Frustrating spins 5/2 on a pair of edge-sharing tetrahedra

All 6 sites have spin s = 5/2. H = Σ J Sᵢ·Sⱼ over 11 bonds:
J = 3 on 2–5, 2–6
J = 1 on 1–2, 2–3, 2–4
J = x on 1–3, 1–4, 1–5, 1–6, 3–4, 5–6
As x rises from 0, bound the first point x* at which the ground state's total spin changes.

Bounds are rounded outwards (lower ones down, upper ones up), and the intercepts and slopes of the states' lines are rounded up. Percentages come from the printed bounds.

Write H = A + xB. For x ≤ 0, Lieb–Mattis applies to the sublattices {1,3,4,5,6} and {2}, of spins 5×5/2 = 25/2 and 5/2, so S = 10. Let E be the lowest energy with S = 10, and F that of the other 15 sectors. Certified diagonalization (0.5 s) gives, at x = 0:
S | multiplets | energy ≥ | slope ⟨B⟩ ≤
6 | 505 | −52.649 | −1.969
7 | 405 | −54.930 | 7.052
8 | 300 | −57.237 | 16.454
9 | 204 | −59.565 | 26.485
10 | 126 | −61.912 | 37.276
11 | 70 | −42.975 | 37.117
12 | 35 | −21.812 | 37.047
13 | 15 | 1.703 | 37.085
The 8 sectors left out have energy ≥ −50.401.

Split B into solvable pieces, with S(…) summing spins:
  0.5 S(1,3,4)² ≥ 0.5×(1/2)×(3/2) = 0.375
  0.5 S(1,5,6)² ≥ 0.5×(1/2)×(3/2) = 0.375
Subtract the squares' s(s+1) terms, 3×8.75 = 26.25. So B ≥ 0.375 + 0.375 − 26.25 = −25.5. By Weyl, F ≥ −59.565 − 25.5x while E's state at x = 0 gives E ≤ −61.911 + 37.276x, so x* ≥ 2.346/62.776 ≥ 0.0373.

E and F are concave, so they lie above their chords and below their states' lines ⟨A⟩ + x⟨B⟩. The spin holds while one of E's lines is under F's chords, and has changed once one of F's lines is under E's chords. A coarse scan first finds the spin changed at x = 0.5, so start there.
x = 0.5: E ≥ −43.302 with line −61.871 + 37.141x, and F ≥ −57.453 (S = 5) with line −50.114 − 14.676x.
  −61.911 + 37.276x minus F's chord is −2.346 at 0 and 14.18 at 0.5, so x* ≥ 0.5×2.346/16.526 ≥ 0.070.
  S = 9's line from x = 0, −59.564 + 26.485x, minus E's chord is 2.348 at 0 and −3.0195 at 0.5, so x* ≤ 0.5×2.348/5.3675 ≤ 0.22.
x = 0.15: E ≥ −56.322 with line −61.908 + 37.248x, and F ≥ −55.7 (S = 9) with line −59.495 + 25.306x.
  [0, 0.15] is safe: at worst, at 0.15, −56.320 < −55.700.
  −61.908 + 37.248x minus F's chord is −0.6208 at 0.15 and 14.169 at 0.5, so x* ≥ 0.15 + 0.35×0.6208/14.7898 ≥ 0.164.
  −59.495 + 25.306x minus E's chord is 0.6229 at 0.15 and −3.54 at 0.5, so x* ≤ 0.15 + 0.35×0.6229/4.1629 ≤ 0.203.
x = 0.22: E ≥ −53.716 with line −61.906 + 37.232x, and F ≥ −53.996 (S = 8) with line −57.042 + 13.851x.
  −61.906 + 37.232x minus F's chord is −0.6212 at 0.15 and 0.28104 at 0.22, so x* ≥ 0.15 + 0.07×0.6212/0.90224 ≥ 0.1981.
  −59.495 + 25.306x minus E's chord is 0.6229 at 0.15 and −0.21168 at 0.22, so x* ≤ 0.15 + 0.07×0.6229/0.83458 ≤ 0.2023.
x = 0.2: E ≥ −54.4598 with line −61.907 + 37.2366x, and F ≥ −54.4387 (S = 9) with line −59.4666 + 25.1399x.
  [0.15, 0.2] is safe: at worst, at 0.2, −54.459 < −54.439.
  −61.907 + 37.2366x minus F's chord is −0.02098 at 0.2 and 0.281052 at 0.22, so x* ≥ 0.2 + 0.02×0.02098/0.302032 ≥ 0.2013.
  −59.4666 + 25.1399x minus E's chord is 0.02118 at 0.2 and −0.219822 at 0.22, so x* ≤ 0.2 + 0.02×0.02118/0.241002 ≤ 0.2018.

So 0.2013 ≤ x* ≤ 0.2018. The width is 0.25% of the lower end, and Weyl's bound reached 19% of that end. To first order in x, S = 9 would cross at (−59.565 + 61.912)/(37.276 − 26.485) ≈ 0.217. Classical spins start to cant near 0.213. Further diagonalization finds a ground state with S = 9 at x = 0.203; S = 5 at x = 0.5; S = 4 at x = 1 and 1.5; S = 3 at x = 2 and 3; S = 1 at x = 5; S = 0 at x = 10.